Limits on short-range order in an alloy on the hcp lattice

The infinite hcp lattice consists of the integer points (x, y, z) with x − y ≡ 0 mod 3 for even z and x − y ≡ 1 mod 3 for odd z, with metric R² = x² + xy + y² + 2z². A fraction θ of the sites hold solute atoms (n = 1), and the rest host atoms (n = 0). Each symmetry class of pairs has a mean P = ⟨nᵢnⱼ⟩ and a Warren–Cowley parameter α = (P − θ²)/(θ − θ²).

class | R² | example | pairs per site
1 | 3 | (0,0,0) to (1,1,0), Δz = 0 | 3
1′ | 3 | (0,0,0) to (1,0,1), Δz = ±1 | 3
2 | 6 | (0,0,0) to (0,2,1) | 3
3 | 8 | (0,0,0) to (0,0,2) | 1

Bound α₃ from both sides, over all arrangements with (θ, α₁, α₁′, α₂) = (1/2, 0.35, −0.1, 0.5), (1/6, 0.25, −0.05, 0.7), (1/2, 0.6, 0.5, 0.1) or (2/5, 0.1, −0.5, 0.2).

An inequality that holds in every state of a small cluster can be averaged over all the cluster's symmetry images. That makes it a linear constraint on the moments (θ, P₁, P₁′, P₂, P₃) in any configuration, periodic or not. Below, a, b, c, … are the values on a cluster's sites, in order, and brackets give the classes of their pairs. Coexisting domains of periodic structures attain any weighted mean of their moments.

For (1/2, 0.35, −0.1, 0.5), P = (1 + α)/4.
On the equilateral triangle a (0,0,0), b (1,1,0), c (−1,2,0) [all pairs in class 1], the integer N = a+b+c has ⟨N⟩ = 3θ and ⟨N²⟩ = 3θ + 6P₁, so (N−1)(N−2) ≥ 0 gives L₁ = 1 − 3θ + 3P₁ ≥ 0.
P₁ = (3θ + L₁ − 1)/3 ≥ 1/6, so α₁ ≥ −1/3. Let I be solute atoms only where x + y ≡ 0 mod 3 (6-site cell, space group Cmcm), with moments (1/3, 0, 1/9, 1/9, 1/3). Let II be host atoms only where x ≡ 0 mod 3 (6-site cell, space group Cmcm), with moments (2/3, 1/3, 4/9, 4/9, 2/3). The mixture (1/2) I + (1/2) II attains it.
On (0,0,0), (1,1,0) [in class 1], L₂ = ⟨a(1−b)⟩ = θ − P₁ ≥ 0.
P₁ = θ − L₂ ≤ 1/2, so α₁ ≤ 1. Let III be the pure host, with moments (0, 0, 0, 0, 0). Let IV be the pure solute, with moments (1, 1, 1, 1, 1). The mixture (1/2) III + (1/2) IV attains it.

Now fix α₁ = 0.35, so that P₁ = 27/80.
On the equilateral triangle a (0,0,0), b (1,1,0), c (1,0,1) [ab in class 1; ac, bc in 1′], (a+b+c−1)(a+b+c−2) ≥ 0 gives L₃ = 1 − 3θ + P₁ + 2P₁′ ≥ 0.
P₁′ = (3θ + L₃ − 1 − P₁)/2 ≥ 13/160, so α₁′ ≥ −27/40. Let V be solute atoms only where x + y ≡ 0 mod 2 (4-site cell, B19 order), with moments (1/2, 1/6, 1/6, 1/2, 1/2). Let VI be solute atoms only where z ≡ 0 mod 2 (2-site cell, space group P-6m2), with moments (1/2, 1/2, 0, 0, 1/2). The mixture (39/80) V + (41/80) VI attains it.
On the sites of L₃, (a+b−c)(a+b−c−1) ≥ 0 gives L₄ = θ + P₁ − 2P₁′ ≥ 0.
P₁′ = (θ + P₁ − L₄)/2 ≤ 67/160, so α₁′ ≤ 27/40. Let VII be solute atoms only where x + y + z ≡ 0 mod 2 (4-site cell, space group Pmmn), with moments (1/2, 1/6, 1/3, 0, 1/2). The mixture (41/160) III + (39/80) VII + (41/160) IV attains it.

Now fix α₁′ = −0.1, so that P₁ = 27/80 and P₁′ = 9/40.
On (0,0,0), (1,1,0), (0,2,1) [ab in 1; bc in 1′; ac in 2], (a−b+c)(a−b+c−1) ≥ 0 gives L₅ = θ − P₁ − P₁′ + P₂ ≥ 0.
P₂ = P₁ + P₁′ + L₅ − θ ≥ 1/16, so α₂ ≥ −3/4. The mixture (1/16) III + (39/80) VII + (31/80) VI + (1/16) IV attains it.
On the sites of L₅, (b+c−a)(b+c−a−1) ≥ 0 gives L₆ = θ − P₁ + P₁′ − P₂ ≥ 0.
P₂ = θ − P₁ + P₁′ − L₆ ≤ 31/80, so α₂ ≤ 11/20. The mixture (23/160) III + (39/80) V + (9/40) VI + (23/160) IV attains it.

Now fix α₂ = 0.5, so that P₁ = 27/80, P₁′ = 9/40 and P₂ = 3/8.
On (0,0,0), (0,2,1), (0,0,2) [ab, bc in 2; ac in 3], (a−b+c)(a−b+c−1) ≥ 0 gives L₇ = θ − 2P₂ + P₃ ≥ 0.
P₃ = 2P₂ + L₇ − θ ≥ 1/4, so α₃ ≥ 0. Let VIII be solute atoms only at (0,0,0), (0,2,1), with periods (0,0,2), (2,2,0), (−2,4,0) (8-site cell, D0₁₉ order), with moments (1/4, 0, 0, 1/4, 1/4). Let IX be solute atoms only where 2x + 2y + z ≡ 0, 3 mod 4 (4-site cell, space group C2/m), with moments (1/2, 1/6, 1/4, 1/4, 0). Let X be solute atoms only where z ≡ 0, 3 mod 4 (4-site cell, space group P-3m1), with moments (1/2, 1/2, 1/4, 1/4, 0). The mixture (1/15) VIII + (2/5) V + (3/80) IX + (37/80) X + (1/30) IV attains it.
On (0,0,0), (0,0,2) [in class 3], L₈ = ⟨b(1−a)⟩ = θ − P₃ ≥ 0.
P₃ = θ − L₈ ≤ 1/2, so α₃ ≤ 1. The mixture (3/8) VIII + (3/16) V + (3/160) VII + (37/160) VI + (3/16) IV attains it. These bounds on α₃ span 50% of a lone pair's range, −1 to 1.

For (1/6, 0.25, −0.05, 0.7), P = (1 + 5α)/36, so P₁ = 1/16, P₁′ = 1/48 and P₂ = 1/8.
On the tetrahedron a (0,0,0), b (1,0,1), c (0,2,1), d (0,0,2) [bc in 1; ab, bd in 1′; ac, cd in 2; ad in 3], N = a+b−c+d has ⟨N⟩ = 2θ and ⟨N²⟩ = 4θ − 2P₁ + 4P₁′ − 4P₂ + 2P₃, so N(N−1) ≥ 0 gives L₉ = θ − P₁ + 2P₁′ − 2P₂ + P₃ ≥ 0.
P₃ = P₁ + 2P₂ + L₉ − θ − 2P₁′ ≥ 5/48, so α₃ ≥ 11/20. Let XI be solute atoms only where z ≡ 0 mod 3 (6-site cell, space group P6₃/mmc), with moments (1/3, 1/3, 0, 0, 0). The mixture (7/16) III + (5/12) VIII + (1/16) XI + (1/12) X attains it.
P₃ = θ − L₈ ≤ 1/6, so α₃ ≤ 1. The mixture (23/48) III + (5/12) VIII + (1/12) VI + (1/48) IV attains it. These bounds on α₃ span 38% of a lone pair's range, −1/5 to 1. They rule out α₃ = 0.

For (1/2, 0.6, 0.5, 0.1), P = (1 + α)/4, so P₁ = 2/5, P₁′ = 3/8 and P₂ = 11/40.
On a (0,0,0), b (1,0,1), c (−1,1,1), d (0,2,1), e (0,0,2) [bc, bd, cd in 1; ab, ac, be, ce in 1′; ad, de in 2; ae in 3], N = a−b−c+d+e has ⟨N⟩ = θ and ⟨N²⟩ = 5θ − 2P₁ − 8P₁′ + 4P₂ + 2P₃, so N(N−1) ≥ 0 gives L₁₀ = 2θ − P₁ − 4P₁′ + 2P₂ + P₃ ≥ 0.
P₃ = P₁ + 4P₁′ + L₁₀ − 2θ − 2P₂ ≥ 7/20, so α₃ ≥ 2/5. The mixture (1/5) III + (3/10) VII + (3/10) X + (1/5) IV attains it.
P₃ = θ − L₈ ≤ 1/2, so α₃ ≤ 1. The mixture (11/40) III + (3/10) VII + (3/20) VI + (11/40) IV attains it. These bounds on α₃ span 30% of a lone pair's range, −1 to 1. They rule out α₃ = 0.

For (2/5, 0.1, −0.5, 0.2), P = (4 + 6α)/25, so P₁ = 23/125, P₁′ = 1/25 and P₂ = 26/125.
On a (1,1,−2), b (1,0,−1), c (2,1,−1), d (0,2,−1), e (2,−1,0), f (0,0,0), g (3,0,0), k (1,1,0), l (−1,2,0), m (2,2,0), o (0,3,0), p (1,0,1), r (2,1,1), s (0,2,1), t (1,1,2), add these lines, whose means follow the arrows:
  −4(b + c + d + e + f + g + l + m + o + p + r + s) − 6(a + t) − 12k → −72θ
  4(ef + gm + lo) + 2(ek + fk + gk + kl + km + ko) − 4(eg + fl + mo) → 12P₁
  5(be + bf + cg + cm + dl + do + ep + fp + gr + ls + mr + os) + 2(ab + ac + ad + bk + ck + dk + kp + kr + ks + pt + rt + st) → 84P₁′
  −2(bg + bl + ce + co + df + dm + er + fs + gp + lp + ms + or) → −24P₂
  4(bp + cr + ds) + 2(ak + kt) → 16P₃
  ae + af + ag + al + am + ao + et + ft + gt + lt + mt + ot − 2(br + bs + cp + cs + dp + dr) → 0, in a further class 5, with R² = 11
Over 2¹⁵ states the least sum is −24, so L₁₁ = 6 − 18θ + 3P₁ + 21P₁′ − 6P₂ + 4P₃ ≥ 0.
P₃ = (18θ + 6P₂ + L₁₁ − 6 − 3P₁ − 21P₁′)/4 ≥ 33/125, so α₃ ≥ 13/30. Let XII be solute atoms only at (1,−2,0), (2,−1,0), (0,0,0), (−2,1,0), (4,1,0), (3,3,0), (7,0,1), (2,1,1), (0,2,1), (−2,3,1), (1,3,1), (0,5,1), with periods (0,0,2), (4,4,0), (−4,8,0) (32-site cell, space group P6₃/mmc), with moments (3/8, 3/16, 0, 3/16, 3/8). Let XIII be solute atoms only where 4x − 4y − z ≡ 0, 1, 2, 4, 10, 11, 17, 19 mod 20 (20-site cell, space group C2/m), with moments (2/5, 1/5, 1/20, 11/60, 1/5). Let XIV be solute atoms only at (0,0,−2), (1,1,−2), (2,2,−2), (1,3,−1), (0,0,0), (3,0,0), (1,1,0), (−1,2,0), (0,−1,1), (1,0,1), (5,1,1), (1,3,1), (3,0,2), (−1,2,2), (1,4,2), (0,−1,3), (1,0,3), (2,1,3), (5,1,3), (2,−1,4), (0,−1,5), (2,1,5), with periods (3,3,0), (−3,6,0), (0,3,6) (54-site cell, space group P-1), with moments (11/27, 13/81, 5/81, 19/81, 7/27). Let XV be solute atoms only at (0,−3,0), (1,−2,0), (−1,−1,0), (2,−1,0), (0,0,0), (3,0,0), (−2,1,0), (1,1,0), (−1,2,0), (−3,3,0), (−2,−3,1), (4,−3,1), (5,−2,1), (−3,−1,1), (5,1,1), (3,2,1), (1,3,1), (4,3,1), (−1,4,1), (2,4,1), (−3,5,1), (3,5,1), with periods (0,0,2), (9,0,0), (0,9,0) (54-site cell, space group P-62m), with moments (11/27, 13/54, 0, 4/27, 11/27). Let XVI be solute atoms only at (0,2,−1), (0,0,0), (3,0,0), (0,2,1), (3,0,2), (1,0,3), (0,2,3), (3,0,4), with periods (1,1,0), (−4,5,0), (0,0,6) (18-site cell, space group Cmcm), with moments (4/9, 2/9, 2/27, 7/27, 1/3). The mixture (3712/15025) XII + (108/601) XIII + (33048/75125) XIV + (6102/75125) XV + (783/15025) XVI only reaches 3333/6010.
P₃ = θ − L₈ ≤ 2/5, so α₃ ≤ 1. Let XVII be solute atoms only where 2x − 5y ≡ 0, 3, 11, 14, 15, 23 mod 24 (16-site cell, space group Cmcm), with moments (3/8, 1/6, 0, 1/6, 3/8). The mixture (164/1625) VIII + (27/325) I + (792/1625) XVII + (12/65) V + (18/125) VI attains it. These bounds on α₃ span 34% of a lone pair's range, −2/3 to 1. They rule out α₃ = 0.

The searches whose results were kept took 2 s.